A Delsarte–Yudin test of a Reed–Solomon code of length 3 and dimension 2 over GF(11) as a ground state of exp(−r²) on S²⁹

N = 121 classical particles lie on the unit sphere in ℝ³⁰, and r is the chord between two. The energy E sums exp(−r²) over all 7260 pairs, and E₀ is its minimum. The candidate is the values of all polynomials of degree below 2 over GF(11) at 3 fixed points, with each symbol replaced by a vertex of a regular simplex in ℝ¹⁰ centred at 0 and the whole vector normalized.

Bounds are rounded outwards (lower ones down, upper ones up). Unlike other decimals, differences from a bound (also as percentages) use its printed value.

Words that differ in w places have the inner product 1 − (11/30)w. Any 2 symbols determine a word, so inclusion–exclusion counts its partners as 30 at w = 2, 90 at w = 3.

With t = x·y = 1 − r²/2, a pair has f(t) = exp(2t − 2). The zonal polynomials of S²⁹ are P₁ = t, P₂ = (30t² − 1)/29, P₃ = (32t³ − 3t)/29, P₄ = (1088t⁴ − 192t² + 3)/899, … Decimals are calculated from unrounded values, and then rounded.
t | partners n | f | P₂ | P₃ | P₄
−1/10 | 90 | 0.110803 | −7/290 | 67/7250 | 743/561875
4/15 | 30 | 0.230693 | 17/435 | −652/97875 | −8993/1569375
So E/N = ½ Σ n f = 8.4465. The candidate's structure factors S_k = 1 + Σ n P_k are S₁ = 0, S₂ = 0, S₃ = 10648/6525, S₄ = 0.94710, so it's a 2-design. Any configuration's S_k are sums of squares, and for h = Σ c_k P_k,
2E/N = 121c₀ − h(1) + Σ n (f − h) + Σ_(k≥1) c_k S_k.
A bound needs h ≤ f and c₁, c₂, … ≥ 0.

Interpolating f at its own −1/10, −1/10, 4/15, 4/15 gives Newton coefficients 0.110803, 0.221606, 0.287363, 0.216053, and h = 0.14436 + 0.289972 P₁ + 0.263861 P₂ + 0.195798 P₃. It proves E₀/N ≥ 8.286, and misses the candidate by (c₃S₃)/2 ≈ 0.16.

In an ideal 3-design, the 120 partners would have Σt = −1, Σt² = 91/30, Σt³ = −1. Gauss quadrature puts them at the roots of 2700t² + 870t − 61, that is at −0.3815, 0.0592, with weights 18.4, 101.6. Let h touch f nearby. The divided differences of f at −1/3, −1/3, 0, 0 are
order 0: 0.0694835, 0.0694835, 0.135335, 0.135335
order 1: 0.138967, 0.197555, 0.270671
order 2: 0.175766, 0.219345
order 3: 0.130738
Newton's products expand as
t + 1/3 = 1/3 + P₁
(t + 1/3)² = 13/90 + (2/3) P₁ + (29/30) P₂
(t + 1/3)²t = 1/45 + (59/288) P₁ + (29/45) P₂ + (29/32) P₃
So h = 0.144099 + 0.282927 P₁ + 0.25416 P₂ + 0.118482 P₃. The slack f − h = (t + 1/3)²t² f⁽⁴⁾(ξ)/24 is nonnegative, like every derivative of f. Hence E₀/N ≥ (121c₀ − h(1))/2 ≈ (121 × 0.144099 − 0.79967)/2, and
8.318 ≤ E₀/N ≤ 8.447.

These bounds differ by 0.129, which is 56% of the 0.232 saved over random positions. Of the slack, 1.3% comes from t = −1/10, 23.4% from t = 4/15 and 75.3% from S₃. The candidate is not a ground state: numerical descent reaches a verified E/N ≤ 8.329, which is below the candidate's E/N by 0.118, or 91% of the gap. So 8.318 ≤ E₀/N ≤ 8.329.

Lower degrees give 7.98 (degree 1, contacts at −0.008) and 8.21 (degree 2, contacts at −1, 0.017).